Weighted Anderson clusters for a spin-(1, ½, ½, 1) Heisenberg strip with four sites and three squares per cell

Each cell n ∈ ℤ has spins aₙ, bₙ, cₙ and dₙ of lengths 1, ½, ½ and 1 (ħ = 1), and

H = Σₙ [aₙ·bₙ + aₙ·cₙ + aₙ·aₙ₊₁ + bₙ·dₙ + cₙ·dₙ + dₙ·aₙ₊₁].

Bound the ground-state energy per cell, e, by sharing each coupling among its copies in a finite cluster, equally and then optimally.

Gaps and percentage ranges come from the printed, rounded bounds, and the ranges are rounded outwards (lower ends down, upper ends up).

If the translates of K add up to H, then e is at least K's lowest level. All bounds are verified and rounded outwards. On the consecutive sites a₁, b₁, c₁, d₁, a₂ (written a₁…a₂), equal shares give

K = a₁·b₁ + a₁·c₁ + a₁·a₂ + b₁·d₁ + c₁·d₁ + d₁·a₂.

For total spin 0, with a₁ + b₁ and a₁ + b₁ + c₁ of lengths (½, 0), (½, 1), (3/2, 1) or (3/2, 2), the matrix is [[−4, 4√2/3, 4/3, 0], [4√2/3, −8/3, −√2/3, √10/3], [4/3, −√2/3, −7/3, √5/3], [0, √10/3, √5/3, −1]]. The sectors of K begin at −6 for total spin 0 (4 multiplets), −5 for 1 (9), −3 for 2 (8), 0 for 3 (4) and 4 for 4 (1). So e ≥ −6.

On d₁…a₃, equal shares give

K = a₂·b₂ + a₂·c₂ + a₂·a₃ + b₂·d₂ + c₂·d₂ + (1/2) (d₁·a₂ + d₂·a₃).

The lowest sectors of K begin at −4.700 for total spin 0 (9 multiplets), −5.5641 for 1 (21), −4.569 for 2 (21) and −2.716 for 3 (13). So e ≥ −5.565.

The lowest multiplet has ⟨d₁·a₂⟩ = −1.01 and ⟨d₂·a₃⟩ = −1.33. To first order, moving part of a positive coupling to a copy with a higher mean raises the level. Optimizing and rounding gives

K = a₂·b₂ + a₂·c₂ + a₂·a₃ + b₂·d₂ + c₂·d₂ + 0.75 d₁·a₂ + 0.25 d₂·a₃.

The lowest sectors of K begin at −4.628 for total spin 0, −5.536 for 1, −4.644 for 2 and −2.899 for 3. So e ≥ −5.536. This cluster's −5.534 in the table below uses the shares before rounding.

Matrix-product states of bond dimension χ give e ≤ −4.630 (χ = 2), −4.959 (χ = 4), −5.042 (χ = 8), −5.059 (χ = 16), −5.068 (χ = 32) and −5.069 (χ = 48). For 10 of the 18 clusters tried, picked by their results, the table has the lower bound with equal shares, that level's total spin, and the bound with optimized shares. A gap is the distance to −5.069 as a fraction of |e| ≈ 5.069.

cluster | spins | states | equal shares | total spin | gap | optimized | gap | time
a₁…a₂ | 5 | 108 | −6 | 0 | 18% | −6 | 18% | 0.02 s
d₁…a₃ | 6 | 324 | −5.565 | 1 | 9.8% | −5.534 | 9.2% | 0.04 s
a₁…c₂ | 7 | 432 | −5.565 | 1 | 9.8% | −5.534 | 9.2% | 0.04 s
d₁…c₃ | 8 | 1296 | −5.593 | 0 | 10% | −5.534 | 9.2% | 0.07 s
b₁…b₃ | 9 | 2592 | −5.570 | ½ | 9.9% | −5.480 | 8.1% | 0.1 s
c₁…c₃ | 9 | 2592 | −5.558 | ½ | 9.6% | −5.495 | 8.4% | 0.1 s
a₁…a₃ | 9 | 3888 | −5.345 | 1 | 5.4% | −5.235 | 3.3% | 0.3 s
d₁…d₃ | 9 | 3888 | −5.434 | 1 | 7.2% | −5.415 | 6.8% | 0.2 s
a₁…b₃ | 10 | 7776 | −5.371 | ½ | 6.0% | −5.235 | 3.3% | 0.5 s
a₁…c₃ | 11 | 15552 | −5.371 | 0 | 6.0% | −5.235 | 3.3% | 0.9 s

So −5.235 ≤ e ≤ −5.069. The lower bound comes from the row a₁…a₃, whose shares are listed below. The cluster c₁…c₃, which cuts a₁·c₁, a₁·a₂, b₁·d₁ on the left and a₃·a₄, b₃·d₃, c₃·d₃ on the right, leaves an optimized gap of 0.426, which is 2.6 times the 0.166 of a₁…a₃, which cuts a₀·a₁, d₀·a₁ on the left and a₃·b₃, a₃·c₃, a₃·a₄ on the right. On b₁…b₃ optimizing gains 0.090. With the rest kept equal, reweighting aₙ·bₙ alone recovers 4% of the unrounded gain; bₙ·dₙ alone, 3%; cₙ·dₙ alone, 25%; dₙ·aₙ₊₁ alone, 49% (separate gains need not add up).

On a₁…a₃, the rounded shares below, listed from left to right, prove e ≥ −5.235. At the optimum, some state of the lowest level gives all copies of a term one mean. The means are uncertified.

term | copies' means at equal shares | new shares | common mean at the optimum | trial state
aₙ·bₙ | −0.74, −0.60 | 0.13, 0.87 | −0.630 | −0.617
aₙ·cₙ | −0.74, −0.60 | 0.13, 0.87 | −0.630 | −0.617
aₙ·aₙ₊₁ | −1.20, −1.20 | 0.5, 0.5 | −1.160 | −1.054
bₙ·dₙ | −0.74, −0.74 | 0.5, 0.5 | −0.776 | −0.773
cₙ·dₙ | −0.74, −0.74 | 0.5, 0.5 | −0.776 | −0.773
dₙ·aₙ₊₁ | −1.20, −1.47 | 0.87, 0.13 | −1.261 | −1.234

The classical energy is −4, so fluctuations deepen it by 26.7 to 30.9%. Linear spin-wave theory gives −4.9784, above [−5.235, −5.069].

With coupling J on dₙ·aₙ₊₁, the cluster d₁…a₃ has these rounded best shares. The upper bounds use χ ≤ 16.

J | equal-share bound | shares of dₙ·aₙ₊₁ | e ≥ | e ≤
0.25 | −4.816 | 0.4, −0.15 | −4.724 | −4.243
0.5 | −5.032 | 0.5, 0 | −4.970 | −4.487
1.5 | −6.187 | 0.9, 0.6 | −6.172 | −5.711
2 | −6.871 | 7/6, 5/6 | −6.861 | −6.418